A parabolic quantum dot with Rashba coupling in a magnetic field

An electron in the continuum plane has H = ½π² + 2r² + 0.25(σ_xπ_y − σ_yπ_x), with π = p + 1.5(−y, x) for a field B = 3, Pauli matrices σ and ħ = m = e = 1. Enclose E, the lowest level with J = L_z + σ_z/2 = 3/2.

Bounds, including intermediate ones, are rounded outwards (lower ones down, upper ones up). Relative gaps and percentages come from the printed numbers.

The Fock–Darwin frequencies are Ω = √(4 + 2.25) = 2.5 and Ω ± B/2 = 4 and 1. With n₊ and n₋ circular quanta, L_z = n₊ − n₋ and the energy is 2.5 + 4n₊ + n₋. The coupling raises n₊ while turning ↑ to ↓, with the squared element (0.25·4)²(n₊ + 1)/2.5 = 0.4(n₊ + 1), and raises n₋ while turning ↓ to ↑, with 0.025(n₋ + 1). The sector is a chain with energies aᵢ and bonds bᵢ from i to i + 1:
i | n₊, n₋, spin | aᵢ | bᵢ²
0 | 1, 0, ↑ | 6.5 | 0.8
1 | 2, 0, ↓ | 10.5 | 0.025
2 | 2, 1, ↑ | 11.5 | 1.2
3 | 3, 1, ↓ | 15.5 | 0.05
4 | 3, 2, ↑ | 16.5 | 1.6
5 | 4, 2, ↓ | 20.5 | 0.075

Read as a gauge field, the coupling costs 0.0625, and the diamagnetic inequality gives H ≥ 2 − 0.0625 = 1.9375. Completing a square on each mode instead leaves 2.5 − 0.1 for ↑ and 2.5 − 0.025 for ↓, so H ≥ 2.4.

Cutting the chain gives upper bounds. For lower bounds, Cauchy–Schwarz trades each bond b of the tail for shifts −w and −b²/w of its two sites. If the tail then stays above ε, there are at most as many levels below ε as negative pivots dᵢ = aᵢ − ε − bᵢ²/dᵢ₊₁.

Keep 3 sites, with w alternating between 0.14 and 0.005 from b₂ on. Site 3 becomes 15.5 − 0.005 − 1.2/0.14 ≥ 6.9235714, and site 4 becomes 16.5 − 0.14 − 0.05/0.005 ≥ 6.3600000. Every two sites these rise by 2.1 and 0. At ε = 6.3088939:
  d₂ = 5.1911061 − 0.14 ≈ 5.051106
  d₁ = 4.1911061 − 0.025/5.051106 ≈ 4.18615669
  d₀ = 0.1911061 − 0.8/4.18615669 ≈ 0.000000019
With no negative pivots, E ≥ 6.3088939. The plain cut at ε = 6.3088998 has
  d₂ = 5.1911002
  d₁ = 4.1911002 − 0.025/5.1911 ≈ 4.18628427
  d₀ = 0.1911002 − 0.8/4.18628427 ≈ −0.000000057
With one negative pivot, E ≤ 6.3088998.

Keep 4 sites, with w alternating between 0.005 and 0.12 from b₃ on. Site 4 becomes 16.5 − 0.12 − 0.05/0.005 ≥ 6.3800000000, and site 5 becomes 20.5 − 0.005 − 1.6/0.12 ≥ 7.1616666666. Every two sites these rise by 0 and 1.7. At ε = 6.3088943180:
  d₃ = 9.191105682 − 0.005 ≈ 9.1861057
  d₂ = 5.191105682 − 1.2/9.1861057 ≈ 5.060473612
  d₁ = 4.191105682 − 0.025/5.060473612 ≈ 4.186165432941
  d₀ = 0.191105682 − 0.8/4.186165432941 ≈ 0.0000000000065
With no negative pivots, E ≥ 6.3088943180. The plain cut at ε = 6.3088943211 has
  d₃ = 9.1911056789
  d₂ = 5.1911056789 − 1.2/9.1911057 ≈ 5.06054467
  d₁ = 4.1911056789 − 0.025/5.06054467 ≈ 4.18616549921
  d₀ = 0.1911056789 − 0.8/4.18616549921 ≈ −0.000000000068
With one negative pivot, E ≤ 6.3088943211.

In exact arithmetic, with gaps relative to the oscillator energy 2.5:
sites | first w | lower | upper | relative gap | seconds
1 | 0.2 | 6.29 | 6.51 | 0.088 | 0.03
2 | 0.005 | 6.30889 | 6.30911 | 8.8e-5 | 0.04
3 | 0.14 | 6.3088939 | 6.3088998 | 2.4e-6 | 0.04
4 | 0.005 | 6.3088943180 | 6.3088943211 | 1.2e-9 | 0.04

The eigenstate's weights on sites 0 to 3 are about 0.9563, 0.0436, 4.3e-5 and 6.1e-7 (uncertified). They give ⟨σ_z⟩ ≈ 0.913. Second-order perturbation theory from site 0 gives 6.5 − 0.8/4 ≈ 6.30000, which is below the best lower bound by 0.36% of 2.5.

The lowest level at six values of J:
J | without the coupling | lower | upper
3/2 | 6.5 | 6.30889 | 6.30890
1/2 | 2.5 | 2.40226 | 2.40227
−1/2 | 2.5 | 2.47359 | 2.47360
−3/2 | 3.5 | 3.44856 | 3.44857
−5/2 | 4.5 | 4.42471 | 4.42472
−7/2 | 5.5 | 5.40189 | 5.40190
Of these, J = 1/2 is the lowest. Any other J has n₊ ≥ 2 or n₋ ≥ 4, so its quanta carry at least 4. Completing squares with a share 0.15 of that energy absorbs the coupling, and leaves at least 2.5 + 0.85·4 + min(−0.1/0.15, −0.025/0.15) ≥ 5.233, so J = 1/2 is the ground state.